Quantum free energy of a crystal with the face-centred cubic structure at T = 1/10

An infinite crystal has lattice vectors (0, 1, 1), (1, 0, 1) and (1, 1, 0), with A of mass 1 at (0, 0, 0). Each pair along a unit vector n has energy ½κ(n·(u − u′))² in its displacements, with κ = 3 at distance √2 and κ = 2 at distance 2. With ħ and Boltzmann's constant 1, bound W, the excess of the quantum over the classical free energy per mode.

Bounds are rounded outwards (lower ones down, upper ones up), and the gaps between them come from the printed numbers.

W is the mean of g = T ln(sinh y/y), y = 5√x, over the eigenvalues x = ω² of D, the matrix of force constants. As a sum of T ln(1 + x/ν²) over Matsubara frequencies ν, g(x) has derivatives of alternating sign. Since (a − b)² ≤ 2a² + 2b² for each spring, x is at most twice the highest ω² of one atom with the rest clamped, so x ≤ 32.

Each site has twelve springs of 3 and six springs of 2, so its own block of D has eigenvalues 16, 16, 16 and it adds to tr D² 3×16² + 12×9 + 6×4 = 900.

For k = 0, 1, …, the moments mₖ = ⟨xᵏ⟩ begin 1, 16, 300, 6262, 141199, 3364251, 83365341, 8501440137/4. The means of (32 − x)xᵏ begin 16, 212, 3338, 59185, 1154117, 24290691.

A Gauss, Radau or Lobatto rule replaces the spectrum by a few weighted nodes with the same moments up to order K, fixing none, one or both ends of x's range as nodes. The others are the roots of a polynomial that is orthogonal under the weight which vanishes at those ends. The rule integrates a Hermite interpolant of g, whose remainder has one sign, so rules with a node at 0 give lower bounds and the others upper bounds.
K = 1: Lobatto gives (1/2) g(0) + (1/2) g(32), so W ≥ 1.212.
   Gauss gives g(16), so W ≤ 1.632.
K = 2: Radau gives (11/75) g(0) + (64/75) g(75/4), so W ≥ 1.525.
   Radau gives (64/75) g(53/4) + (11/75) g(32) ≈ 1.246352 + 0.355649, so W ≤ 1.603.
K = 3: Lobatto gives (529/6676) g(0) + 0.8283 g(1669/106) + (637/6892) g(32) ≈ 0 + 1.3385 + 0.2241, so W ≥ 1.562.
   Gauss, from the roots of 22x² − 731x + 5096, gives 0.5461 g(9.952) + 0.4539 g(23.28) ≈ 0.673 + 0.919, so W ≤ 1.592.
K = 4: Radau, from the roots of 1274x² − 47573x + 393382, gives 0.03664 g(0) + 0.6391 g(12.36) + 0.32427 g(24.981) ≈ 0 + 0.8959 + 0.6835, so W ≥ 1.579.
   Radau, from the roots of 1058x² − 29913x + 175622, gives 0.3893 g(8.319) + 0.5629 g(19.95) + 0.04776 g(32) ≈ 0.431 + 1.043 + 0.116, so W ≤ 1.590.
K = 5: Lobatto, from the roots of x² − 33.53315x + 248.8144, gives 0.02638 g(0) + 0.53941 g(11.083) + 0.405573 g(22.4502) + 0.02864 g(32) ≈ 0 + 0.70880 + 0.80436 + 0.06945, so W ≥ 1.5826.
   Gauss, from the roots of 115312x³ − 5416410x² + 72504369x − 257230648, gives 0.1769 g(5.636) + 0.59087 g(15.067) + 0.23222 g(26.268) ≈ 0.1540 + 0.9306 + 0.5037, so W ≤ 1.5883.

Gaps are relative to the last row's midpoint, W ≈ 1.59, and some odd K are skipped.
K | W ≥ | W ≤ | gap/W
6 | 1.5849 | 1.5878 | 0.18%
7 | 1.5859 | 1.5876 | 0.11%
8 | 1.58645 | 1.58739 | 0.059%
10 | 1.58687 | 1.58724 | 0.023%
12 | 1.58702 | 1.58719 | 0.011%
These rules and 12 exact moments took 0.1 s. The Wigner–Kirkwood series begins 20/3 − 625/6 + 1956875/567 − 441246875/3024 ≈ −142561, with growing terms. At K = 8, knowing only x ≤ 64 gives W ≤ 1.58747, and having no ceiling W ≤ 1.58753, which multiply the gap by 1.1 and 1.1.

The derivatives of √x alternate too, so the K = 12 rules put the zero-point energy per mode at 1.94971 ≤ ⟨ω⟩/2 ≤ 1.95044.